A renormalized lower bound for the spin-½ XX chain with a field along z

Each site n ∈ ℤ has a spin Sₙ of length ½ (ħ = 1), and

H = Σₙ [SˣₙSˣₙ₊₁ + SʸₙSʸₙ₊₁ − 0.25 Sᶻₙ].

Bound the ground-state energy per site, e, by consistent marginals that a matrix-product tensor compresses.

Bounds are rounded outwards (lower ones down, upper ones up). Gaps come from the printed numbers.

Turning every second spin by π about z makes the summand −SˣₙSˣₙ₊₁ − SʸₙSʸₙ₊₁ − 0.25 Sᶻₙ, and all below is in that frame. Take the matrix-product state with A(↑) = [[9, −4], [4, 4]] and A(↓) = [[−7, −4], [4, −1]]. On the entries 11, 12, 22 of a symmetric M, its transfer map M → ΣAMAᵀ is [[130, −16, 32], [8, 11, −12], [32, 24, 17]], with leading eigenvalue 138.10. Contracting with the left and right fixed points [[0.786, −0.029], [−0.029, 0.214]] and [[0.786, 0.029], [0.029, 0.214]] (shown rounded) gives ⟨SˣₙSˣₙ₊₁⟩ = 0.1816, ⟨SʸₙSʸₙ₊₁⟩ = 0.1204 and ⟨Sᶻₙ⟩ = 0.0821, so e ≤ −0.3225. Bond dimension χ = 48 gives e ≤ −0.3283. The best product state found has −0.2656, which puts the correlation energy at about 0.0627. Gaps to −0.3283, in brackets below, are fractions of that.

Minimizing the energy over density matrices of a window whose left and right marginals agree gives e ≥ −0.50001 on 2 sites (274%), −0.37501 on 3 (74%), −0.355 on 4 (43%), −0.349 on 5 (33%), −0.339 on 6 (17%), −0.339 on 7 (17%) and −0.33481 on 8 (10%), the last in 9 s.

Beyond six sites, keep only ω = (1⊗W⊗1)ρ(1⊗W⊗1)ᵀ, of side 4χ², where W sends the inner spins to the product of their matrices: ↑↑ → [[65, −52], [52, 0]], ↑↓ → [[−79, −32], [−12, −20]], ↓↑ → [[−79, 12], [32, −20]], ↓↓ → [[33, 32], [−32, −15]], and so on. If R and L multiply in one more spin's matrix on the right and on the left, the next length's ω′ ⪰ 0 has tr_right ω′ = (1⊗R)ω(1⊗R)ᵀ and tr_left ω′ = (L⊗1)ω(L⊗1)ᵀ. The state is also averaged over the rotation by π about z, which the six-site ρ must respect. The true state meets all these conditions whatever the tensor, so each entry below is a lower bound on e. A column ends when it stalls, closes the gap or reaches a preset length.

sites | side of ρ | the tensor above | a χ = 3 tensor with energy −0.3264 | a χ = 4 tensor with energy −0.3275
8 | 256 | −0.3349 (11%), 0.09 s | −0.33481 (10%), 0.3 s | −0.33481 (10%), 2 s
12 | 4096 | −0.3329 (7.3%), 0.1 s | −0.3320 (5.9%), 0.8 s | −0.3319 (5.7%), 9 s
16 | 65536 | −0.3324 (6.5%), 0.2 s | −0.3305 (3.5%), 1 s | −0.3302 (3.0%), 16 s
24 | 2²⁴ | −0.3323 (6.4%), 0.3 s | −0.3299 (2.6%), 2 s | −0.3294 (1.8%), 30 s
32 | 2³² | −0.3323 (6.4%), 0.5 s | −0.3298 (2.4%), 4 s | not run

Compression leaves a gap of 0.0011 at best in this table, 5.9 times smaller than the 0.00651 of eight full sites. A random χ = 2 tensor gives −0.3350 (11%) on 12 sites. Altogether −0.3294 ≤ e ≤ −0.3283. The lower bound comes from the table's entry for 24 sites and χ = 4, and the upper from the state with χ = 48, by separate certificates that are not printed.

uncertified mean, in the turned frame | optimum on 24 sites, χ = 4 | a trial state of large χ
SˣₙSˣₙ₊₁ | 0.1547 | 0.1547
SʸₙSʸₙ₊₁ | 0.1545 | 0.1535
Sᶻₙ | 0.0809 | 0.0804